Two-electron density-matrix bounds for trans-1,2-diaminoethylene (H₂NCHCHNH₂) with its N1–C1–C2–N2 dihedral at 150°, (8e, 8o)

The model geometry is Ci, with these bond lengths in Å: C1–N1, C2–N2 1.40; C1–C2 1.33; C1–H1, C2–H4 1.08; N1–H2, N2–H5 1.01; N1–H3, N2–H6 1.01. Angles: C2–C1–N1 125°, H1–C1–N1 114°, H2–N1–C1 112°, H3–N1–C1 113°. Dihedrals: C2–C1–N1–H2 −15°, H3–N1–C1–C2 −141°, H4–C2–C1–N1 4°, N2–C2–C1–N1 180°, H1–C1–N1–H2 about 169°. From there the two halves turn rigidly about C1–C2, until the dihedral N1–C1–C2–N2 is 150°. H is the Coulomb Hamiltonian of 8 electrons in the 8 natural orbitals of a singlet CASSCF/6-31G solution, with 12 inner orbitals kept full. This finite model is defined by its integrals in double precision, and its lower bounds say nothing about the continuum.

Orbitals (main atomic weights):
1: σ(C1–N1, C1–C2); C1 2s 25%, N1 2p 23%, C2 2p 19%
2: σ(C–N, C–C, N–H); N2 2p 25%, C1 2p 22%, N1 2p 19%
3: σ(C–N, C–C, N–H); N2 2p 25%, C1 2p 24%, H6 1s 19%
4: π(C1–C2); C1 2p 48%, C2 2p 46%
5: π*(C1–C2); C1 2p 46%, C2 2p 45%
6: σ*(C–N, C–C, N–H); C1 2s 30%, H6 1s 16%, C2 2s 10%
7: σ*(N2–H6); H6 1s 40%, N2 2p 23%, C1 2s 9%
8: σ*(C1–N1, C1–C2); C1 2p 48%, N1 2p 15%, C2 2s 13%

The determinant Φ with occupations |22220000⟩ lies at −187.9851 hartree. E is H's lowest singlet eigenvalue, in millihartree (mEh) from there, and −E will be called the correlation energy. How closely does each positivity condition bound E, and what does it forbid?

Energy bounds are rounded outwards (lower ones down, upper ones up). The gaps and percentages that follow come from the printed numbers, and are rounded down where marked ≥.

⟨H⟩ is linear in the one- and two-electron density matrices (the moments), so its minimum under conditions that every state obeys is a lower bound, here certified in interval arithmetic. The minimizing moments are called the optimum. With annihilators a, occupations n = a†a and their total N, ⟨B†B⟩ ≥ 0 for any linear combination B of monomials aa (D), a†a† (Q) or a†a (G). For aaa (T1) or a†aa (T2), the three-electron terms cancel in ⟨B†B + BB†⟩ ≥ 0. The moments are spin-invariant, and obey the sum rules ⟨X(N − 8)⟩ = ⟨XS_z⟩ = 0 for X = 1 or a†a. So the 8 electrons form 10 singlet and 18 triplet pairs, as do the 8 holes. The 1,108 distinct moments fill blocks of these sizes.
operators | size
D, Q, spin 0 | 36
D, Q, spin 1 | 28
G, spin 0 | 64
G, spin 1 | 64
T1, spin 1/2 | 168
T1, spin 3/2 | 56
T2, spin 1/2 | 512
T2, spin 3/2 | 224

H couples Φ by V = 141 mEh to a function with occupations |22202000⟩ that lies Δ = 625 above it, so those two alone reach about Δ/2 − √(V² + Δ²/4) = −30. Full CI (1,764 singlet functions) gives a state Ψ with the leading weights |22220000⟩ 0.935, |22202000⟩ 0.033, |12211100⟩ 0.0035, |21120110⟩ 0.0027, |22111001⟩ 0.0023, |22020020⟩ 0.0015 and occupations 1.984, 1.982, 1.980, 1.919, 0.080, 0.020, 0.018, 0.015. Ψ proves E ≤ −95.4208 and is numerically exact, so a lower bound's gap to that is its own slack. Among cheaper upper bounds, CISD (153 functions) gives −91.2, CISDT (569 functions) gives −91.4 and CISDTQ (1,195 functions) gives −95.362.

In the ladder, Pauli caps each spin orbital at one electron. An eigenvalue is the least value of a condition's mean square over B with coefficients of norm 1, and the last column has those below −10⁻⁵ of the next two conditions, at each optimum.
conditions | E ≥ | gap | gap over −E | seconds | eigenvalues
D | −4990 | 4894.5792 | 5129% | 0.5 | Q −3.0, G −12
D+Pauli | −3000 | 2904.5792 | 3044% | 0.5 | Q −1.0, G −5.2
DQ | −400 | 304.5792 | 319% | 0.5 | G −2.0, T1 −0.36
DG | −103.42 | 7.9992 | 8.4% | 0.7 | Q −0.025, T1 −0.024
DQG | −100.79 | 5.3692 | 5.6% | 0.8 | T1 −0.0038, T2 −0.0099
DQG+T1 | −96.570 | 1.1492 | 1.2% | 1.8 | T2 −0.0030
DQG+T2 | −95.5474 | 0.1266 | 0.13% | 17 | –
DQG+T1+T2 | −95.5473 | 0.1265 | 0.13% | 19 | –

D alone lets orbital 1 [σ(C1–N1, C1–C2)] hold 3.67 electrons, and Pauli closes 41% of the D gap.

The D+Pauli optimum violates Q, for example on orbitals 1 [σ(C1–N1, C1–C2)] and 2, 3 [σ(C–N, C–C, N–H)]. Take B₁ = a†₁↑a†₃↓ and B₂ = a†₁↑a†₂↓.
rounded mean of | Ψ | D+Pauli
B₁†B₁ = (1−n₁↑)(1−n₃↓) = 1 − n₁↑ − n₃↓ + n₁↑n₃↓ | 0.001 | 0.248
B₂†B₂ = (1−n₁↑)(1−n₂↓) = 1 − n₁↑ − n₂↓ + n₁↑n₂↓ | 0.002 | 0.196
B₁†B₂ = −(1 − n₁↑)a†₂↓a₃↓ | 0.001 | −0.907
In the last column the cross term's size exceeds the Cauchy–Schwarz limit √(0.248×0.196) = 0.220. For B = B₁ + B₂, ⟨B†B⟩ = 0.248 + 0.196 − 2×0.907 = −1.370, against 0.005 in Ψ. In all, Q closes 90% of the D+Pauli gap. Imposing this 2×2 block alone gives E ≥ −2887, or 4.3% of the gain from Q. All of Q on these 3 orbitals gives E ≥ −1752, or 48% of that gain.

The DQ optimum violates G, for example on orbitals 1 [σ(C1–N1, C1–C2)], 2, 3 [σ(C–N, C–C, N–H)], 6 [σ*(C–N, C–C, N–H)], 7 [σ*(N2–H6)] and 8 [σ*(C1–N1, C1–C2)]. Take B₁ = a†₂↑a₁↓, B₂ = a†₃↑a₆↓ and B₃ = a†₇↑a₈↓.
rounded mean of | Ψ | DQ
B₁†B₁ = n₁↓(1−n₂↑) = n₁↓ − n₁↓n₂↑ | 0.007 | 0.199
B₂†B₂ = (1−n₃↑)n₆↓ = n₆↓ − n₃↑n₆↓ | 0.002 | 0.175
B₃†B₃ = (1−n₇↑)n₈↓ = n₈↓ − n₇↑n₈↓ | 0.007 | 0.091
B₁†B₂ = a†₁↓a₂↑a†₃↑a₆↓ = a†₁↓a†₃↑a₆↓a₂↑ | 0.000 | 0.126
B₁†B₃ = a†₁↓a₂↑a†₇↑a₈↓ = a†₁↓a†₇↑a₈↓a₂↑ | 0.000 | 0.151
B₂†B₃ = a†₆↓a₃↑a†₇↑a₈↓ = a†₆↓a†₇↑a₈↓a₃↑ | 0.000 | −0.125
For B = B₁ − B₂ − B₃, the last column gives ⟨B†B⟩ = 0.199 + 0.175 + 0.091 − 2×0.126 − 2×0.151 − 2×0.125 = −0.339, against 0.016 in Ψ. In all, G closes 98% of the DQ gap. Imposing this 3×3 block alone gives E ≥ −398, or 0.7% of the gain from G. All of G on these 6 orbitals gives E ≥ −240.3, or 53% of that gain.

The DG optimum violates Q, for example on orbitals 1 [σ(C1–N1, C1–C2)], 4 [π(C1–C2)] and 5 [π*(C1–C2)]. Take B₁ = a†₅↑a†₅↓, B₂ = a†₄↑a†₄↓ and B₃ = a†₁↑a†₁↓.
rounded mean of | Ψ | DG
B₁†B₁ = (1−n₅↑)(1−n₅↓) = 1 − n₅↑ − n₅↓ + n₅↑n₅↓ | 0.954 | 0.952
B₂†B₂ = (1−n₄↑)(1−n₄↓) = 1 − n₄↑ − n₄↓ + n₄↑n₄↓ | 0.035 | 0.041
B₃†B₃ = (1−n₁↑)(1−n₁↓) = 1 − n₁↑ − n₁↓ + n₁↑n₁↓ | 0.003 | 0.003
B₁†B₂ = a₅↓a₅↑a†₄↑a†₄↓ = a†₄↑a†₄↓a₅↓a₅↑ | −0.181 | −0.191
B₁†B₃ = a₅↓a₅↑a†₁↑a†₁↓ = a†₁↑a†₁↓a₅↓a₅↑ | −0.011 | −0.039
B₂†B₃ = a₄↓a₄↑a†₁↑a†₁↓ = a†₁↑a†₁↓a₄↓a₄↑ | 0.003 | −0.003
For B = B₁ + 4B₂ + 4B₃, the last column gives ⟨B†B⟩ = 0.952 + 16×0.041 + 16×0.003 − 8×0.191 − 8×0.039 − 32×0.003 = −0.280, against 0.122 in Ψ. In all, Q closes 33% of the DG gap. Imposing this 3×3 block alone gives E ≥ −103.19, or 8.7% of the gain from Q. All of Q on these 3 orbitals gives E ≥ −103.18, or 9.1% of that gain.

The DQG optimum violates T1, for example on orbitals 2, 3 [σ(C–N, C–C, N–H)], 6 [σ*(C–N, C–C, N–H)], 7 [σ*(N2–H6)] and 8 [σ*(C1–N1, C1–C2)]. Take B₁ = a₈↑a₇↑a₂↑, B₂ = a₈↑a₆↑a₃↑ and B₃ = a₈↑a₆↑a₂↑ (braces are anticommutators).
rounded mean of | Ψ | DQG
{B₁†, B₁} = n₂↑n₇↑n₈↑ + (1−n₂↑)(1−n₇↑)(1−n₈↑) = 1 − n₂↑ − n₇↑ − n₈↑ + n₂↑n₇↑ + n₂↑n₈↑ + n₇↑n₈↑ | 0.00265 | 0.00222
{B₂†, B₂} = n₃↑n₆↑n₈↑ + (1−n₃↑)(1−n₆↑)(1−n₈↑) | 0.00422 | 0.00200
{B₃†, B₃} = n₂↑n₆↑n₈↑ + (1−n₂↑)(1−n₆↑)(1−n₈↑) | 0.00349 | 0.00123
{B₁†, B₂} = [n₈↑ + (1−n₈↑)]a†₂↑a†₇↑a₆↑a₃↑ = a†₂↑a†₇↑a₆↑a₃↑ | 0.00279 | 0.00219
{B₁†, B₃} = [n₂↑n₈↑ − (1−n₂↑)(1−n₈↑)]a†₇↑a₆↑ = −(1 − n₂↑ − n₈↑)a†₇↑a₆↑ | −0.00120 | −0.00011
{B₂†, B₃} = [n₆↑n₈↑ − (1−n₆↑)(1−n₈↑)]a†₃↑a₂↑ = −(1 − n₆↑ − n₈↑)a†₃↑a₂↑ | −0.00270 | −0.00154
For B = B₁ − B₂ − B₃, the last column gives ⟨B†B + BB†⟩ = 0.00222 + 0.00200 + 0.00123 − 2×0.00219 + 2×0.00011 − 2×0.00154 = −0.00179, against 0.00178 in Ψ. In all, T1 closes 79% of the DQG gap. Imposing this 3×3 block alone gives E ≥ −100.77, or 0.5% of the gain from T1. All of T1 on these 5 orbitals gives E ≥ −100.63, or 3.8% of that gain.

The DQG optimum violates T2, for example on orbitals 1 [σ(C1–N1, C1–C2)], 2, 3 [σ(C–N, C–C, N–H)], 6 [σ*(C–N, C–C, N–H)], 7 [σ*(N2–H6)] and 8 [σ*(C1–N1, C1–C2)]. Take B₁ = a†₇↓a₆↑a₁↑, B₂ = a†₇↓a₈↑a₂↑ and B₃ = a†₇↓a₈↑a₃↑.
rounded mean of | Ψ | DQG
{B₁†, B₁} = n₁↑n₆↑(1−n₇↓) + (1−n₁↑)(1−n₆↑)n₇↓ = n₇↓ + n₁↑n₆↑ − n₁↑n₇↓ − n₆↑n₇↓ | 0.00462 | 0.00549
{B₂†, B₂} = n₂↑(1−n₇↓)n₈↑ + (1−n₂↑)n₇↓(1−n₈↑) | 0.00756 | 0.00456
{B₃†, B₃} = n₃↑(1−n₇↓)n₈↑ + (1−n₃↑)n₇↓(1−n₈↑) | 0.00747 | 0.00351
{B₁†, B₂} = [(1−n₇↓) + n₇↓]a†₁↑a†₆↑a₈↑a₂↑ = a†₁↑a†₆↑a₈↑a₂↑ | 0.00134 | 0.00114
{B₁†, B₃} = [(1−n₇↓) + n₇↓]a†₁↑a†₆↑a₈↑a₃↑ = a†₁↑a†₆↑a₈↑a₃↑ | 0.00128 | 0.00136
{B₂†, B₃} = [(1−n₇↓)n₈↑ − n₇↓(1−n₈↑)]a†₂↑a₃↑ = −(n₇↓ − n₈↑)a†₂↑a₃↑ | −0.00543 | −0.00390
For B = B₁ − 2B₂ − 2B₃, the last column gives ⟨B†B + BB†⟩ = 0.00549 + 4×0.00456 + 4×0.00351 − 4×0.00114 − 4×0.00136 − 8×0.00390 = −0.00343, against 0.01082 in Ψ. In all, T2 closes 98% of the DQG gap. Imposing this 3×3 block alone gains next to nothing. All of T2 on these 6 orbitals gives E ≥ −99.17, or 31% of the gain from T2.

T2 closes 89% of the DQG+T1 gap. Its eigenvalue −0.0030 at that optimum belongs to B = 0.27 n₇↑a₃↑ + 0.25 n₇↓a₃↑ − 0.25 n₇↓a₂↑ − 0.25 n₇↑a₂↑ + 0.24 a†₂↓a₃↓a₃↑ + …

The optima's moments, here and above, are uncertified. In this selection, n with no arrow counts both spins, and S is an orbital's spin.
rounded mean of | Ψ | DQG+T1+T2 | DQG+T1 | DQG | DQ
n₁ | 1.984 | 1.984 | 1.984 | 1.981 | 1.447
n₂ | 1.982 | 1.982 | 1.982 | 1.982 | 1.336
n₃ | 1.980 | 1.980 | 1.980 | 1.980 | 1.402
n₄ | 1.919 | 1.919 | 1.918 | 1.912 | 1.586
n₅ | 0.080 | 0.080 | 0.082 | 0.088 | 0.413
n₆ | 0.020 | 0.020 | 0.021 | 0.021 | 0.574
n₇ | 0.018 | 0.018 | 0.018 | 0.019 | 0.670
n₈ | 0.015 | 0.015 | 0.016 | 0.018 | 0.571
a†₅↑a†₅↓a₄↓a₄↑ | −0.181 | −0.180 | −0.182 | −0.186 | −0.313
a†₇↑a†₇↓a₃↓a₃↑ | −0.040 | −0.040 | −0.041 | −0.041 | −0.005
a†₇↑a†₇↓a₂↓a₂↑ | −0.036 | −0.036 | −0.037 | −0.039 | −0.107
S₄·S₅ | −0.005 | −0.005 | −0.005 | −0.004 | 0.004
S₂·S₃ | −0.004 | −0.004 | −0.003 | −0.004 | −0.001

So −95.5473 ≤ E ≤ −95.4208. CISD provably holds at least 91.2/100.79 ≥ 90.4% of the correlation energy by DQG, and 91.2/95.5473 ≥ 95.4% by DQG+T1+T2.